Weighted clusters for the spin-1/2 XY model on the stacked deltoidal trihexagonal lattice, J = (0.8, 0.4, 1, 0.8, 1), Δ = 0

Spins 1/2 sit on the infinite stacked deltoidal trihexagonal lattice (identical layers directly above each other). Its 3D cell has six sites (A, B1 to B3, C1, C2), and B1(−1,1,0) is B1 shifted by (−1,1,0) cells. Each cell's 18 bonds form five symmetry classes:
class 1, J₁ = 0.8: A–B1, A–B1(−1,1,0), A–B2, A–B2(−1,0,0), A–B3, A–B3(0,1,0) (in a layer, making sheets)
class 2, J₂ = 0.4: B1–C1, B1–C2, B2–C1(0,1,0), B2–C2, B3–C1, B3–C2(−1,0,0) (in a layer, making sheets)
class 3, J₃ = 1: B1–B1(0,0,1), B2–B2(0,0,1), B3–B3(0,0,1) (between layers, making chains)
class 4, J₄ = 0.8: A–A(0,0,1) (between layers, making chains)
class 5, J₅ = 1: C1–C1(0,0,1), C2–C2(0,0,1) (between layers, making chains)
H = Σ J (SˣᵢSˣⱼ + SʸᵢSʸⱼ + Δ SᶻᵢSᶻⱼ) counts each bond once, with Δ = 0 and ħ = 1. Bound the ground-state energy per site, e.

Bounds are rounded outwards (lower ones down, upper ones up). Unless stated otherwise, gaps and percentages come from the printed numbers.

Let t₁, t₂, t₃, t₄, t₅ be the means of ⟨SˣSˣ + SʸSʸ⟩ over each class and z₁, z₂, z₃, z₄, z₅ those of ⟨SᶻSᶻ⟩ over each class. Then e = 0.8 t₁ + 0.4 t₂ + 0.5 t₃ + (2/15)t₄ + (1/3)t₅. One bond splits by its total Sᶻ, with levels −0.4, 0.4, 0 in classes 1 and 4; −0.2, 0.2, 0 in class 2; −0.5, 0.5, 0 in classes 3 and 5. Term by term, e ≥ −(7/6) × 0.4 − 0.2 − (5/6) × 0.5 > −1.0834.

Any state bounds e from above. These repeat a unit along the given cell vectors, perhaps with commuting or disjoint gates on top, so that interval arithmetic can evaluate them on the infinite lattice.
optimized unit | repeated by | e ≤
twelve unentangled spins | (1,0,0) (0,1,0) (0,0,2) | −0.5416
twelve spins with 36 commuting gates exp(−iθSᶻSᶻ), one a bond, in local axes | (1,0,0) (0,1,0) (0,0,2) | −0.5720
one 16-site and two 4-site clusters | (1,0,0) (0,1,0) (0,0,4) | −0.5608
one 16-site and one 8-site cluster joined by six 4-site gates | (1,0,0) (1,−2,0) (0,0,2) | −0.5697

For Anderson's cluster bound, spread one cell's total couplings, 4.8 for t₁, 2.4 for t₂, 3 for t₃, 0.8 for t₄, 2 for t₅, 0 for z₁, 0 for z₂, 0 for z₃, 0 for z₄ and 0 for z₅, over the matching terms in a cluster, to make an operator W. Averaged over its symmetry copies, ⟨W⟩ = 6e in the ground state, so e ≥ λ/6 for its lowest eigenvalue λ. The weights can be tuned, and other terms added with weights that cancel over equivalent places, since neither changes that average. These are four of 28 clusters tried with tuned weights, each the best trade-off of bound and simplicity in its size range, except III, picked as a weaker contrast:
I, a square with six of its 14 neighbours: B1, C1, C1(0,0,1), B1(0,0,1), C1(0,0,−1), C1(0,0,2), A, A(0,0,1), A(1,−1,0), A(1,−1,1)
II, a square with eight of its 14 neighbours: B1, C1, C1(0,0,1), B1(0,0,1), B1(0,0,−1), B1(0,0,2), C1(0,0,−1), C1(0,0,2), A, A(0,0,1), A(1,−1,0), A(1,−1,1)
III, a class-3 bond with its ten neighbours: B1, B1(0,0,1), B1(0,0,−1), B1(0,0,2), C1, C2, C1(0,0,1), C2(0,0,1), A, A(0,0,1), A(1,−1,0), A(1,−1,1)
IV, a square with ten of its 14 neighbours: B1, C1, C1(0,0,1), B1(0,0,1), B1(0,0,−1), B1(0,0,2), C1(0,0,−1), C1(0,0,2), C2, C2(0,0,1), A, A(0,0,1), A(1,−1,0), A(1,−1,1)

The table has certified lower bounds on e, with the number of free weights in brackets. The gap is from a row's best bound to the best trial state's energy, relative to that energy's magnitude, 0.5720.
cluster | sites | bonds by class | equal weights | tuned weights | added pair terms | gap | seconds
I | 10 | 4+2+1+2+3 | −0.6407 | −0.6382 (2) | −0.6360 (6) | 11% | 0.8
II | 12 | 4+4+3+2+3 | −0.6363 | −0.6197 (6) | −0.6183 (16) | 8.1% | 2
III | 12 | 4+4+3+2+2 | −0.6429 | −0.6384 (2) | −0.6372 (6) | 11% | 2
IV | 14 | 4+6+3+2+4 | −0.6305 | −0.6132 (10) | −0.6102 (32) | 6.7% | 11
On IV, tuned weights close 30% of the gap from −0.6305 and added pair terms 5.1%.

Number the sites of II from 1 to 12. Each row's terms share its weight evenly.
for | terms | equal weight | mean in a ground state of that W | tuned weight
t₁ | 1–9, 1–11, 4–10, 4–12 | 4.8 | −0.308 | 4.8
t₂ | 1–2, 3–4 | 1.2 | −0.239 | 2.7
t₂ | 5–7, 6–8 | 1.2 | −0.335 | −0.3
t₃ | 1–4 | 1 | −0.239 | 2.2
t₃ | 1–5, 4–6 | 2 | −0.275 | 0.8
t₄ | 9–10, 11–12 | 0.8 | −0.296 | 0.8
t₅ | 2–3 | 2/3 | −0.292 | 1
t₅ | 2–7, 3–8 | 4/3 | −0.322 | 1
z₁ | 1–9, 1–11, 4–10, 4–12 | 0 | −0.067 | 0
z₂ | 1–2, 3–4 | 0 | −0.024 | −0.3
z₂ | 5–7, 6–8 | 0 | −0.098 | 0.3
z₃ | 1–4 | 0 | −0.025 | −0.8
z₃ | 1–5, 4–6 | 0 | −0.048 | 0.8
z₄ | 9–10, 11–12 | 0 | −0.061 | 0
z₅ | 2–3 | 0 | −0.067 | 0
z₅ | 2–7, 3–8 | 0 | −0.088 | 0
Equal weights let t₂ be −0.335 on 5–7 but −0.239 on the equivalent 1–2. Tuning gives these two terms the weights −0.15 and 1.4, and both means become −0.269 in a mixture of the tuned W's lowest states. For total Sᶻ = 0, 1, 2, 3, 4, W's lowest levels are −3.7180, −3.6806, −3.5514, −3.2684, −2.7137, and no other sector goes below the least of them. With these rounded weights, interval Cholesky factorization proves W ≥ −3.7181, so e ≥ −0.6197.

That optimum still tells apart operators that the lattice makes equivalent. Added terms equalize the sets (a), (b) and (c) in turn, each the best of up to four tried, using four of the ten further free weights.
set | added terms | mean just before its turn | weight
(a) | Sᶻ₄Sᶻ₉, Sᶻ₁Sᶻ₁₀, Sᶻ₄Sᶻ₁₁, Sᶻ₁Sᶻ₁₂ | −0.008 | 1
(a) | Sᶻ₅Sᶻ₉, Sᶻ₆Sᶻ₁₀, Sᶻ₅Sᶻ₁₁, Sᶻ₆Sᶻ₁₂ | −0.019 | −1
(b) | SˣSˣ + SʸSʸ on 1–8, 4–7 | −0.225 | 0.3
(b) | SˣSˣ + SʸSʸ on 2–6, 3–5 | −0.240 | −0.3
(c) | Sᶻ₁Sᶻ₃, Sᶻ₂Sᶻ₄ | −0.005 | 0.1
(c) | Sᶻ₁Sᶻ₇, Sᶻ₄Sᶻ₈ | −0.002 | 0.1
(c) | Sᶻ₂Sᶻ₅, Sᶻ₃Sᶻ₆ | −0.011 | −0.2
The 16 earlier weights are now 4.8, 2.8, −0.4, 0.7, 2.3, 0.8, 1.6, 0.4, 0, −0.4, 0.4, 1, −1, 0, −0.8, 0.8. With this rounding, W ≥ −3.7115, so e ≥ −0.6186, a gain of 0.0011. With unrounded weights, the three steps bring 50%, 38% and 12% of the gain. The table's −0.6183 comes from a separate certificate, with all 16 free weights tuned to seven decimals.

The best lower bound is the table's entry for IV with added pair terms, whose certificate isn't printed. So −0.6102 ≤ e ≤ −0.5720, which is 0.0304 to 0.0686 below the unentangled state's −0.5416. Quantum Monte Carlo on 1152 sites at temperature 1/40 gives an uncertified −0.5758 ± 0.0002, 90% of the way from the lower bound to the upper.
uncertified mean | optimum of cluster IV | best trial state | difference × coefficient in e
t₁ | −0.2949 | −0.2584 | 0.0292
t₂ | −0.2463 | −0.2446 | 0.0007
t₃ | −0.2680 | −0.2748 | −0.0034
t₄ | −0.2956 | −0.2554 | 0.0054
t₅ | −0.3070 | −0.2881 | 0.0063
z₁ | −0.0520 | −0.0206 | 0.0000
z₂ | −0.0203 | −0.0134 | 0.0000
z₃ | −0.0331 | −0.0348 | 0.0000
z₄ | −0.0541 | −0.0171 | 0.0000
z₅ | −0.0681 | −0.0516 | 0.0000
The last column adds up to 0.0382, which is cluster IV's gap.

Retuning cluster II, without added terms, at other values of Δ gives these bounds, beside some of its uncertified means:
Δ | e ≥ | z₁ | z₂ | z₃ | z₄ | z₅
−0.6 | −0.5661 | −0.04 | −0.03 | −0.03 | −0.04 | −0.04
−0.4 | −0.5817 | −0.04 | −0.03 | −0.03 | −0.04 | −0.05
−0.2 | −0.5995 | −0.05 | −0.04 | −0.03 | −0.05 | −0.06
0.2 | −0.6426 | −0.06 | −0.05 | −0.04 | −0.07 | −0.08
0.4 | −0.6686 | −0.07 | −0.05 | −0.05 | −0.08 | −0.09
0.8 | −0.7351 | −0.10 | −0.07 | −0.08 | −0.12 | −0.12
Used as a trial state at another Δ, the original ground state has energy e + (0.8 z₁ + 0.4 z₂ + 0.5 z₃ + (2/15)z₄ + (1/3)z₅)(Δ), which can't be below that row's bound. Since e ≤ −0.5720, Δ = 0.8 gives 0.8 z₁ + 0.4 z₂ + 0.5 z₃ + (2/15)z₄ + (1/3)z₅ ≥ (−0.7351 + 0.5720)/0.8 ≥ −0.204 and Δ = −0.6 gives 0.8 z₁ + 0.4 z₂ + 0.5 z₃ + (2/15)z₄ + (1/3)z₅ ≤ (−0.5661 + 0.5720)/(−0.6) ≤ −0.009.